A particle in a convex heptagon

The vertices are A(2, 0), B(6, 2), C(9, 4), D(8, 8), E(4, 8), F(2, 6) and G(0, 1). Bound the lowest eigenvalue λ of the continuum −∇² with hard walls.

Bounds are rounded outwards (lower ones down, upper ones up), and mean energies are rounded up. Gaps and errors come from the printed bounds.

Each side has a linear function d that vanishes on it, and a point's distance from it is d/|∇d|.

side | function | length | value at (5, 5) | length/distance
AB | d₁ = 2y + 2 − x | 2√5 | 7 | 10/7
BC | d₂ = 3y + 6 − 2x | √13 | 11 | 13/11
CD | d₃ = 40 − 4x − y | √17 | 15 | 17/15
DE | d₄ = 8 − y | 4 | 3 | 4/3
EF | d₅ = x + 4 − y | 2√2 | 4 | 1
FG | d₆ = 5x + 2 − 2y | √29 | 17 | 29/17
GA | d₇ = x + 2y − 2 | √5 | 13 | 5/13

The area is S = 45, the perimeter P = 26.6505, and the last column adds up to Q = 8.1676. As d₂ + d₄ + 2d₅ = 22, the inradius is R ≤ 22/(√13 + 1 + 2√2) ≤ 2.960. With j = 2.4048255… the first zero of J₀, the classical inequalities for convex regions give:

name | inequality | bound
Hersch | λ ≥ (π/2R)² | 0.2816
Makai | λ ≥ (πP/4S)² | 0.2163
Faber–Krahn | λ ≥ πj²/S | 0.4037
Pólya–Szegő | λ ≤ j²Q/2S | 0.5249
Pólya | λ ≤ (πP/2S)² | 0.8655

Next, |∇ψ|² = (1/5)(∂xψ − 2∂yψ)² + (1/5)(2∂xψ + ∂yψ)². The longest chords in these directions are (11/4)×(1, −2) (between E and (27/4, 5/2)) and (13/3)×(2, 1) (between G and (26/3, 16/3)). On a chord t×v, the squared derivative along v costs at least π²/t², so λ ≥ π²(16/605 + 9/845) ≥ 0.3661.

Barta's bound is the infimum of −∇²φ/φ for a positive φ. With φ = d₁^0.3 d₂^0.7 d₃^0.7 d₄^0.8 d₅^0.2 d₆^0.8 d₇^0.7 that ratio is

1.05/d₁² + 2.73/d₂² + 3.57/d₃² + 0.16/d₄² + 0.32/d₅² + 4.64/d₆² + 1.05/d₇² − 3.36/(d₁d₂) − 0.84/(d₁d₃) + 0.96/(d₁d₄) + 0.36/(d₁d₅) + 4.32/(d₁d₆) − 1.26/(d₁d₇) − 4.9/(d₂d₃) + 3.36/(d₂d₄) + 1.4/(d₂d₅) + 17.92/(d₂d₆) − 3.92/(d₂d₇) − 1.12/(d₃d₄) + 0.84/(d₃d₅) + 20.16/(d₃d₆) + 5.88/(d₃d₇) − 0.32/(d₄d₅) − 2.56/(d₄d₆) + 2.24/(d₄d₇) − 2.24/(d₅d₆) + 0.28/(d₅d₇) − 1.12/(d₆d₇).

Exact Bernstein coefficients on 20 triangles show it to be at least 0.366. At (4.8, 4.8), where d = (6.8, 10.8, 16, 3.2, 4, 16.4, 12.4), it is 0.3670. This bound is below Faber–Krahn's.

Crouzeix–Raviart elements prove λ₂ ≥ 0.921, so Temple's bound is mean − variance/(0.921 − mean). The trial states are d₁d₂d₃d₄d₅d₆d₇ times a polynomial. The mean energy and variance below belong to the polynomial that is best for Temple, and Rayleigh's upper bound has its own.

degree | terms | mean | variance | Temple | Rayleigh | gap/Rayleigh | time
0 | 1 | 0.5312 | 0.238 | no bound | 0.5312 | – | 8 ms
1 | 3 | 0.5576 | 0.217 | no bound | 0.5295 | – | 9 ms
2 | 6 | 0.5417 | 0.2042 | 0.0033 | 0.4924 | 99% | 10 ms
4 | 15 | 0.5478 | 0.17337 | 0.0832 | 0.4813 | 83% | 20 ms
6 | 28 | 0.55563 | 0.1455 | 0.1574 | 0.4776 | 67% | 30 ms
8 | 45 | 0.5652 | 0.12582 | 0.2115 | 0.4759 | 56% | 50 ms

Lehmann–Goerisch with 941 quintic finite-element functions gives 0.4739811 ≤ λ ≤ 0.4739817. Measured from the latter, Temple's error at degree 8 is about 140 times Rayleigh's. At B, with 172.9°, ψ grows as r^1.04, but these polynomials as r².